Gap of a frustration-free condensate with 3 modes

N bosons with annihilators a, b, c have the Hamiltonian H/N, where H = B₁†B₁ + B₂†B₂ + B₃†B₃ + 2B₄†B₄ + 2B₅†B₅ + B₆†B₆ and
B₁ = 2a² − ab
B₂ = 2a² − ac
B₃ = 4a² − b²
B₄ = 2ab − bc
B₅ = 2ac − bc
B₆ = b² − bc
Bound the least nonzero level Δ as N → ∞.

All bounds are rounded outwards (lower ones down, upper ones up). The percentage width comes from the printed bounds.

H is a sum of positive terms hᵢⱼ, one for each pair of particles. On monomials in the creation operators it acts by differentiation, and is an integer matrix. Two particles: H = [[48,−2,−2,−8,0], [−4,9,0,0,−4], [−4,0,9,0,−4], [−8,0,0,4,−1], [0,−4,−4,−2,5]] on a²,ab,ac,b²,bc; and H = 0 on any other pair. So a pair term has norm at most 49.804.

Upper bounds. A condensate φ on which every B vanishes has zero energy. Move one boson to an eigenvector of the weighted sum of ∇B∇Bᵀ/|φ|². That state is an eigenstate of H/N up to an error of order 1/√N, so each nonzero eigenvalue x is at least Δ. For example, by amplitudes a:b:c,
0:0:1 has [[9,−4,0], [−4,5,0], [0,0,0]], x(x² − 14x + 29) = 0, so Δ ≤ 7 − 2√5 ≤ 2.528.
1:2:2 has [[136,−50,−18], [−50,29,−4], [−18,−4,13]]/9, x(9x² − 178x + 361) = 0, so Δ ≤ (89 − 8√73)/9 ≤ 2.2943.

Lower bounds. H² sums products of pair terms that coincide (≥ 0), share one particle (T) or are disjoint (R ≥ 0). If T + tR ≥ κH for n particles and some fixed t, averaging over the n-subsets of N particles gives T + tR(n − 3)/(N − 3) ≥ κH(N − 2)/(n − 2). For large N the left side is at most H², so Δ ≥ κ/(n − 2). For n = 3, κ is the least generalized eigenvalue away from the zero mode. On the class of connected states on which H acts:
a³,a²b,a²c,ab²,abc,ac²,b³,b²c,bc²: H = [[144,−4,−4,−8,0,0,0,0,0], [−12,66,0,−4,−6,0,−24,0,0], [−12,0,66,0,−6,−4,0,−8,0], [−24,−4,0,22,−1,0,0,−8,0], [0,−12,−12,−2,23,0,0,−8,−8], [0,0,−4,0,0,18,0,0,−8], [0,−8,0,0,0,0,12,−2,0], [0,0,−8,−8,−4,0,−6,14,−2], [0,0,0,0,−4,−8,0,−2,10]], T = [[13872,−580,−612,−896,32,16,96,96,0], [−1740,2090,72,−56,−360,0,−624,80,48], [−1836,72,1962,132,−332,−108,48,−176,48], [−2688,−56,132,466,−4,0,24,−168,24], [192,−720,−664,−8,470,64,216,−96,−136], [48,0,−108,0,32,194,0,8,−112], [96,−208,16,8,36,0,102,−34,4], [288,80,−176,−168,−48,8,−102,172,2], [0,48,48,24,−68,−112,12,2,82]], κ = −1.502
That proves nothing.

Lower bounds on Δ as n grows. Knabe's version uses only the n-particle gap ε and the pair term's norm, and the other columns are κ/(n − 2):
n | largest matrix | gap ε of H ≥ | Knabe (ε − 49.804)/(n − 2) | t = 0 | t = 1 | t = 100 | seconds
3 | 9 | 5.995 | none | fails (≈ −1.5) | fails (≈ −1.5) | fails (≈ −1.5) | 0.01
4 | 14 | 6.975 | none | fails (≈ −0.64) | fails (≈ −0.40) | 0.801 | 0.02
5 | 20 | 7.934 | none | fails (≈ −0.29) | 0.0390 | 1.22 | 0.02
7 | 35 | 10.27 | none | 0.0141 | 0.484 | 1.78 | 0.03
10 | 65 | 15 | none | 0.185 | 0.887 | 2.16 | 0.05
15 | 135 | 25.78 | none | 0.296 | 1.36 | 2.278 | 0.1
25 | 350 | 50.69 | 0.0385 | 0.375 | 1.83 | 2.2872 | 0.8

So 2.2872 ≤ Δ ≤ 2.2943, a width of 0.31% of the upper bound. A worst state (uncertified) at n = 25, t = 100 has mean composition 11:44:45%, against 11:44:44% (100% in all before rounding) for the best condensate above.